Weighted clusters for the mixed-spin (1, 1/2) Heisenberg model on the two-sublattice square-hexagon-dodecagon lattice, J = (1, 1, 1)

Spins 1 (A sites) and 1/2 (B sites) sit on the infinite square-hexagon-dodecagon lattice (4.6.12). Its 2D cell has twelve sites (A1 to A6, B1 to B6), and B5(0,1) is B5 shifted by (0,1) cells. Each cell's 18 bonds form three symmetry classes:
class 1, J₁ = 1: A1–B2, A2–B1, A3–B3, A4–B4, A5–B6, A6–B5 (making dimers)
class 2, J₂ = 1: A1–B1, A2–B2, A3–B5, A4–B6, A5–B4, A6–B3 (making dimers)
class 3, J₃ = 1: A1–B3, A2–B5(0,1), A3–B4, A4–B2, A5–B1(1,−1), A6–B6(−1,0) (making dimers)
H = Σ J Sᵢ·Sⱼ counts each bond once, with ħ = 1. Bound the ground-state energy per site, e.

Bounds are rounded outwards (lower ones down, upper ones up), and a tiny safety margin can shift even round values. Unless stated otherwise, gaps and percentages come from the printed numbers.

Let c₁, c₂, c₃ be the means of ⟨S·S⟩ over each class. Then e = 0.5 c₁ + 0.5 c₂ + 0.5 c₃. Adding angular momenta shows c₁ + c₂ + c₃ ≥ −2 on a three-arm star (B1, A1, A2, A5(−1,1)). Multiplying by 0.5 gives e ≥ −1.0000.

Any state bounds e from above. These repeat a unit along the given cell vectors, perhaps with commuting or disjoint gates on top, so that interval arithmetic can evaluate them on the infinite lattice.
optimized unit | repeated by | e ≤
twelve unentangled spins | (1,0) (0,1) | −0.75 + 10⁻⁶
twelve spins with 18 commuting gates exp(−iθSᶻSᶻ), one a bond, in local axes | (1,0) (0,1) | −0.9342
one 12-site cluster | (1,0) (0,1) | −0.9290
one 12-site cluster joined by three 3-site gates | (1,0) (0,1) | −0.9608

For Anderson's cluster bound, spread one cell's total couplings, 6 for c₁, 6 for c₂ and 6 for c₃, over the matching terms in a cluster, to make an operator W. Averaged over its symmetry copies, ⟨W⟩ = 12e in the ground state, so e ≥ λ/12 for its lowest eigenvalue λ. The weights can be tuned, and other terms added with weights that cancel over equivalent places, since neither changes that average. These are six of 48 clusters tried with tuned weights, each the best trade-off of bound and simplicity in its size range, except IV, picked as a weaker contrast:
I, B1 with its three neighbours: B1, A2, A5(−1,1), A1
II, a square with two of its four neighbours: A1, B1, A2, B2, A4, A5(−1,1)
III, a square with its four neighbours: A1, B1, A2, B2, A4, A5(−1,1), B3, B5(0,1)
IV, a hexagon with three of its six neighbours: A1, B2, A4, B4, A3, B3, B1, B5, B6
V, A1 with its three neighbours and six further sites: A1, B2, B3, B1, A2, A4, A3, A5(−1,1), A6, B4
VI, a square with its four neighbours and four further sites: A1, B1, A2, B2, A4, A5(−1,1), B3, B5(0,1), A3, A6(0,1), B6, B4(−1,1)

The table has certified lower bounds on e, with the number of free weights in brackets. The gap is from a row's best bound to the best trial state's energy, relative to that energy's magnitude, 0.9608.
cluster | sites | bonds by class | equal weights | tuned weights | added pair terms | added four-site terms | gap | seconds
I | 4 | 1+1+1 | −1.0001 | none free | none free | none free | 4.1% | <0.1
II | 6 | 2+2+2 | −0.9929 | none free | none free | none free | 3.3% | <0.1
III | 8 | 2+2+4 | −1.0351 | −0.9918 (1) | none free | none free | 3.2% | 0.1
IV | 9 | 3+3+3 | −1.1652 | none free | none free | none free | 21% | <0.1
V | 10 | 4+3+4 | −1.0054 | −0.9830 (8) | −0.9753 (29) | not run | 1.5% | 3
VI | 12 | 4+4+4 | −1.0802 | −0.9887 (3) | −0.9781 (11) | not run | 1.8% | 17
On V, tuned weights close 50% of the gap from −1.0054 and added pair terms 17%. The 8 sites of III beat the 9 of IV by 0.1734.

Number the sites of V from 1 to 10. Each row's terms share its weight evenly.
for | terms | equal weight | mean in a ground state of that W | tuned weight
c₁ | 1–2 | 1.5 | −0.597 | 2.1
c₁ | 3–7 | 1.5 | −0.597 | 2.1
c₁ | 4–5 | 1.5 | −0.625 | 1.7
c₁ | 6–10 | 1.5 | −0.738 | 0.1
c₂ | 1–4 | 2 | −0.704 | 2.1
c₂ | 2–5 | 2 | −0.745 | 1.8
c₂ | 3–9 | 2 | −0.767 | 2.1
c₃ | 1–3 | 1.5 | −0.558 | 2.6
c₃ | 2–6 | 1.5 | −0.596 | 1.7
c₃ | 4–8 | 1.5 | −0.639 | 1.6
c₃ | 7–10 | 1.5 | −0.738 | 0.1
Equal weights let c₃ be −0.738 on 7–10 but −0.558 on the equivalent 1–3. Tuning gives these two terms the weights 0.10 and 2.6, and both means become −0.647 in a mixture of the tuned W's lowest states. For total Sᶻ = 2, 3, 4, 5, 6, W's lowest levels are −11.7960, −11.7960, −11.7960, −11.5774, −6.1768, and no other sector goes below the least of them. With these rounded weights, interval Cholesky factorization proves W ≥ −11.7960, so e ≥ −0.9830.

That optimum still tells apart operators that the lattice makes equivalent. Added terms equalize the sets (a), (b) and (c) in turn, each the best of up to four tried, using seven of the 21 further free weights.
set | added terms | mean just before its turn | weight
(a) | S·S on 1–6 | 0.912 | −0.6
(a) | S·S on 1–7 | 0.911 | −0.5
(a) | S·S on 5–8 | 0.962 | 0.6
(a) | S·S on 6–7 | 0.932 | 0.5
(b) | S·S on 1–10 | −0.515 | −0.4
(b) | S·S on 2–7 | −0.400 | 0.3
(b) | S·S on 3–6 | −0.390 | 0.1
(c) | S·S on 1–8 | 0.904 | −0.3
(c) | S·S on 1–9 | 0.916 | 0
(c) | S·S on 5–6 | 0.953 | 0.3
The eleven earlier weights are now 2.6, 1.4, 1.8, 0.2, 2.5, 2, 1.5, 2.1, 1.9, 1.8, 0.2. With this rounding, W ≥ −11.7221, so e ≥ −0.9769, a gain of 0.0061. With unrounded weights, the three steps bring 54%, 34% and 12% of the gain. The table's −0.9753 comes from a separate certificate, with all 29 free weights tuned to seven decimals.

The best lower bound is the table's entry for V with added pair terms, whose certificate isn't printed. So −0.9753 ≤ e ≤ −0.9608, which is 0.2108 to 0.2253 below the unentangled state's −0.75. Quantum Monte Carlo on 768 sites at temperature 1/20 gives an uncertified −0.9631 ± 0.0002, 84% of the way from the lower bound to the upper.
uncertified mean | optimum of cluster V | best trial state | difference × coefficient in e
c₁ | −0.6533 | −0.6522 | 0.0006
c₂ | −0.6632 | −0.6508 | 0.0062
c₃ | −0.6341 | −0.6187 | 0.0077
The last column adds up to 0.0145, which is cluster V's gap.

Retuning cluster V, without added terms, at other values of J₃ gives these bounds, beside its uncertified means:
J₃ | e ≥ | c₁ | c₂ | c₃
0.25 | −0.7875 | −0.74 | −0.74 | −0.37
0.5 | −0.8406 | −0.72 | −0.72 | −0.48
0.75 | −0.9067 | −0.69 | −0.70 | −0.57
1.25 | −1.0678 | −0.62 | −0.63 | −0.71
1.5 | −1.1594 | −0.58 | −0.60 | −0.76
2 | −1.3582 | −0.52 | −0.54 | −0.83
Used as a trial state at another J₃, the original ground state has energy e + (0.5 c₃)(J₃ − 1), which can't be below that row's bound. Since e ≤ −0.9608, J₃ = 1.5 gives c₃ ≥ (−1.1594 + 0.9608)/0.25 ≥ −0.795 and J₃ = 0.5 gives c₃ ≤ (−0.8406 + 0.9608)/(−0.25) ≤ −0.480.